Rydberg blockade on a 7×7 array, at detuning Δ = 3

49 atoms sit on a square grid of spacing 1:
  1  2  3  4  5  6  7
  8  9 10 11 12 13 14
 15 16 17 18 19 20 21
 22 23 24 25 26 27 28
 29 30 31 32 33 34 35
 36 37 38 39 40 41 42
 43 44 45 46 47 48 49
A radius of 1.6 blockades 156 pairs. No such pair may be doubly excited. In units of half the Rabi frequency, H = −Σ σˣᵢ − Δk on the allowed configurations, where k counts excited atoms and Δ = 3. Bound the lowest energy E₀.

Bounds, including those on Hψ/ψ, ⟨k⟩ and the cliques' levels, are rounded outwards (lower ones down, upper ones up). Widths come from the printed bounds.

Keeping the blockade only inside the cliques {1,2,8,9}, {3,4,10,11}, {5,6,12,13}, {7}, {14,20,21}, {15}, {16,17,23,24}, {18,19,25,26}, {22,29,30}, {27,28,34,35}, {31,32,38,39}, {33}, {36,37,43,44}, {40,46,47}, {41,42,48,49}, {45} enlarges the space, which can only lower the energy. Each clique is then a superatom whose drive grows as √size, with lowest level −(3 + √(9 + 4×4))/2 = −4, −(3 + √(9 + 4×3))/2 > −3.792 and −(3 + √(9 + 4×1))/2 > −3.303, so E₀ ≥ −9×4 − 3×3.792 − 4×3.303 = −60.588. Keeping it inside the larger parts {1…24} and {25…49}, with 5282 and 6779 states, certified diagonalization gives E₀ ≥ −27.202 − 27.206 = −54.408.

Off-diagonal elements are ≤ 0, so E₀ ≥ min Hψ/ψ for any ψ > 0 (Barta). The N(k) configurations with k excitations leave at most F(k) atoms free to be excited. Take ψ = 1.24ᵏ. Then Hψ/ψ (last column) is lowest for an excited set that leaves the most free:
k | N | F | −k/1.24 − 3k − 1.24F ≥
0 | 1 | 49 | −60.76
1 | 49 | 45 | −59.61
2 | 1020 | 41 | −58.46
3 | 11,860 | 37 | −57.3
4 | 85,275 | 35 | −58.63
5 | 397,014 | 31 | −57.48
6 | 1,220,298 | 27 | −56.32
7 | 2,484,382 | 25 | −57.65
8 | 3,324,193 | 21 | −56.5
9 | 2,882,737 | 17 | −55.34
10 | 1,601,292 | 15 | −56.67
11 | 569,818 | 11 | −55.52
12 | 129,657 | 9 | −56.84
13 | 18,389 | 5 | −55.69
14 | 1520 | 3 | −57.02
15 | 64 | 1 | −58.34
16 | 1 | 0 | −60.91
So this ψ gives E₀ ≥ −60.91. From above, ψ = 10.1ᵏ weights the rows by N×102.01ᵏ, mostly k = 14 (8.2%), k = 15 (35.0%) and k = 16 (55.8%). The unrounded weights give ⟨k⟩ ≥ 15.455, so E₀ ≤ −(3 + 2/10.1)⟨k⟩ ≤ −49.42.

Now let ψ be any function of k. Barta gives E₀ ≥ −56.45 if every ratio r(k) = ψ(k+1)/ψ(k) has F(k)r(k) ≤ 56.45 − 3k − k/r(k−1). Rounding each down:
  r(0) = 56.45/49 → 1.152
  r(1) = (56.45 − 3 − 1/1.152)/45 → 1.168
  r(2) = (56.45 − 6 − 2/1.168)/41 → 1.188
  r(3) = (56.45 − 9 − 3/1.188)/37 → 1.214
  then 1.175, 1.199, 1.238, 1.191, 1.225, 1.3, 1.25, 1.331, 1.27, 1.442, 1.58, 1.956
and finally 56.45 − 48 − 16/1.956 ≈ 0.27 ≥ 0. This is a tridiagonal eigenproblem with squared off-diagonals (k+1)F(k) = 49, 90, 123, 148, 175, 186, 189, 200, 189, 170, 165, 132, 117, 70, 45, 16. Rayleigh's upper bound replaces F(k) by its mean (k+1)N(k+1)/N(k), giving 49, 83.3, 105, 115, 116, 111, 99.8, 85.6, 70.2, 55.5, 43.1, 32.8, 24.0, 16.2, 9.47, 4.00.

Barta's and Rayleigh's bounds, each optimized separately, with parameters counted after symmetry and widths relative to the 1.45 that driving provably gains below −48:
  ψ(k), from the two tridiagonal eigenvalues (16 parameters): [−56.45, −49.45], 483%
The larger parts do better from below, and narrow that to [−54.408, −49.45], 342%.

Elsewhere ψ(k) gives [−10.19, −9.21] at Δ = −4, [−26.12, −19.70] at Δ = 0, [−44.56, −34.54] at Δ = 2 and [−320.82, −320.20] at Δ = 20. For large Δ the ends approach −16Δ − 16/Δ and −16Δ − 4.00/Δ.